Error bounds on the occupation of 6a″ in HAsO

HAsO lies in the yz plane, with z pointing from As to O and H on the +y side. It has As–H = 1.58 Å, As–O = 1.64 Å and ∠HAsO = 103°. Ĥ is the Coulomb Hamiltonian of 8 electrons (34 more are frozen) in 8 orbitals: 14a′² 15a′² 5a″² 16a′² of Hartree–Fock (RHF) in cc-pVDZ, and the span of their 4 most occupied MP2 natural virtuals. Its rounded integrals define a finite-basis problem, not the continuum one. Energies are in mEh, with totals counted from E(RHF) = −2309.548 Eh. The Fock levels are 14a′ −557 (54% on O), 15a′ −504 (71% on O), 5a″ −455 (69% on O), 16a′ −390 (43% on As), 6a″ 167 (64% on As), 17a′ 297 (58% on As), 18a′ 564 (59% on As) and 19a′ 1006. Percentages are uncertified weights of orbitals on atoms and, below, of vectors in excitations i → a of the RHF determinant (only the largest are listed).

ψ is the lowest of 924 ¹A′ states (in Cs), and A is the occupation of 6a″, the number of electrons in that orbital. Operators are projected on these states. Enclose ⟨A⟩ in ψ from the means E, a and standard deviations σ, Δ of Ĥ, A in trial states φ: configuration interaction truncated by excitation rank. A sharp floor under the second level may be used. Bounds are rounded outwards. Widths are taken from the printed bounds; other table entries, intermediate steps and diagnostics use unrounded values.

As an exception, ratios quoted in the text come from the printed numbers. Bounds on sin θ are rounded up, and the worst-case cos θ down.

The one-electron matrix of A has the rounded eigenvalues 0 (×7), 1. Filling the unrounded ones from either end with 4 pairs gives A₋ = 0 ≤ A ≤ A₊ = 2. The determinant is an eigenstate of A, with Δ = 0, and its σ² = 469² is 15% 15a′ 5a″ → 6a″ 18a′, 12% 5a″² → 6a″² and 8.2% 5a″ 16a′ → 6a″ 19a′. The second ¹A′ level (48% 5a″ → 6a″), rounded down, is β = 243. A verified Cholesky factorization of Ĥ − β plus a rank-one term proves that only ψ lies below it (this step needs the whole matrix, and is not timed below).

Write ψ = φ cos θ + χ sin θ, with χ ⊥ φ. Any admixture of levels above β adds to the spread of φ's energy, so (Temple, Eckart) tan θ ≤ σ/(β − E), which for CISD is 163.6/(243 + 112.5): at worst, sin θ = 0.4181 and cos θ = 0.9084. If B ⪰ 0 has mean b in φ, Cauchy–Schwarz gives ⟨B⟩ ≥ ⟨ψ|B|φ⟩²/b ≥ (b cos θ − Δ sin θ)²/b for a positive bracket (Weinhold). Here a = 0.066 and Δ = 0.3292. For B = A the bracket is 0.066×0.9084 − 0.3292×0.4181 = −0.078, which adds nothing to A₋. For B = 2 − A the bracket is 1.934×0.9084 − 0.3292×0.4181 = 1.619, so ⟨A⟩ ≤ 2 − 1.619²/1.934 ≈ 0.65.

The same steps for each trial state, with the milliseconds taken to find it, give:
φ | dimension | ms | E | σ | a | Δ | sin θ ≤ | lower | upper
RHF | 1 | <0.1 | 0.0 | 469 | 0.000 | 0 | 0.888 | A₋ | 1.58
CISD | 87 | 0.6 | −112.5 | 164 | 0.066 | 0.329 | 0.419 | A₋ | 0.65
CISDT | 299 | 4 | −113.5 | 153 | 0.067 | 0.332 | 0.396 | A₋ | 0.61
CISDTQ | 625 | 20 | −121.0 | 36.7 | 0.080 | 0.361 | 0.101 | 0.02 | 0.18
CISDTQ5 | 837 | 51 | −121.2 | 24.8 | 0.080 | 0.362 | 0.0679 | 0.038 | 0.138
CISDTQ56 | 913 | 68 | −121.4 | 3.44 | 0.081 | 0.363 | 0.00945 | 0.073 | 0.088

The width at CISDTQ56 is 19% of 0.0805, the distance from RHF's 0 to the uncertified true 0.0805.

Diagonalization (uncertified) gives E₀ = −121.36 and ⟨A⟩ = 0.0805, and locates the slack. For some of the trial states, the table compares the bound on sin θ that an exact E₀ would allow with the true value, and then shows what the error χ is made of and how much it changes ⟨A⟩:
φ | E − E₀ | Eckart's √((E − E₀)/(β − E₀)) | true sin θ | χ | cosine of χ and (A − a)φ | linear term, sin 2θ ⟨χ, Aφ⟩ | ⟨A⟩ − a
CISD | 8.9 | 0.16 | 0.061 | 74% quadruples | 0.23 | 0.0094 | 0.015
CISDT | 7.9 | 0.15 | 0.057 | 85% quadruples | 0.23 | 0.0088 | 0.013
CISDTQ | 0.33 | 0.031 | 0.0096 | 54% 5-fold excitations | 0.080 | 0.00056 | 0.00072
CISDTQ5 | 0.15 | 0.020 | 0.0061 | 94% 6-fold excitations | 0.060 | 0.00027 | 0.00033
CISDTQ56 | 0.0022 | 0.0025 | 0.00064 | 66% 7-fold excitations | 0.0088 | 4.1×10⁻⁶ | 4.9×10⁻⁶

At CISDT, the bound on sin θ is 6.9 times the truth: it allows for an error only 364 above E₀, while the root-mean-square excitation is 2690. For CISDT, (A − a)φ is 95% doubles and χ mainly quadruples, and taking the two as parallel overstates the linear term 4.3-fold.

With CISDTQ56's sin θ ≤ 0.00945, other observables are bounded too:
observable | range | RHF | a | Δ | lower | upper
electric field gradient at As, Σq(3x² − r²)/r⁵ over all other charges q, about that nucleus (in a.u.) | [−10.3, 17.4] | 3.79 | 3.49 | 4.98 | 3.39 | 3.59
dipole moment μ_y, Σqy over all charges q, about the centre of nuclear charge (in D) | [−11.6, 11.4] | 0.11 | 0.05 | 4.75 | −0.05 | 0.14

Varying ∠HAsO, with new orbitals, CISDTQ56 gives:
∠HAsO | β − E | σ | sin θ ≤ | range | a | Δ | lower | upper
90° | 348 | 3.66 | 0.0106 | [0, 2] | 0.084 | 0.374 | 0.076 | 0.093
103° | 364 | 3.44 | 0.00945 | [0, 2] | 0.081 | 0.363 | 0.073 | 0.088
120° | 371 | 3.28 | 0.00884 | [0, 2] | 0.077 | 0.352 | 0.070 | 0.084
140° | 331 | 3.21 | 0.00971 | [0, 2] | 0.075 | 0.344 | 0.068 | 0.082
160° | 215 | 3.33 | 0.0155 | [0, 2] | 0.075 | 0.340 | 0.065 | 0.087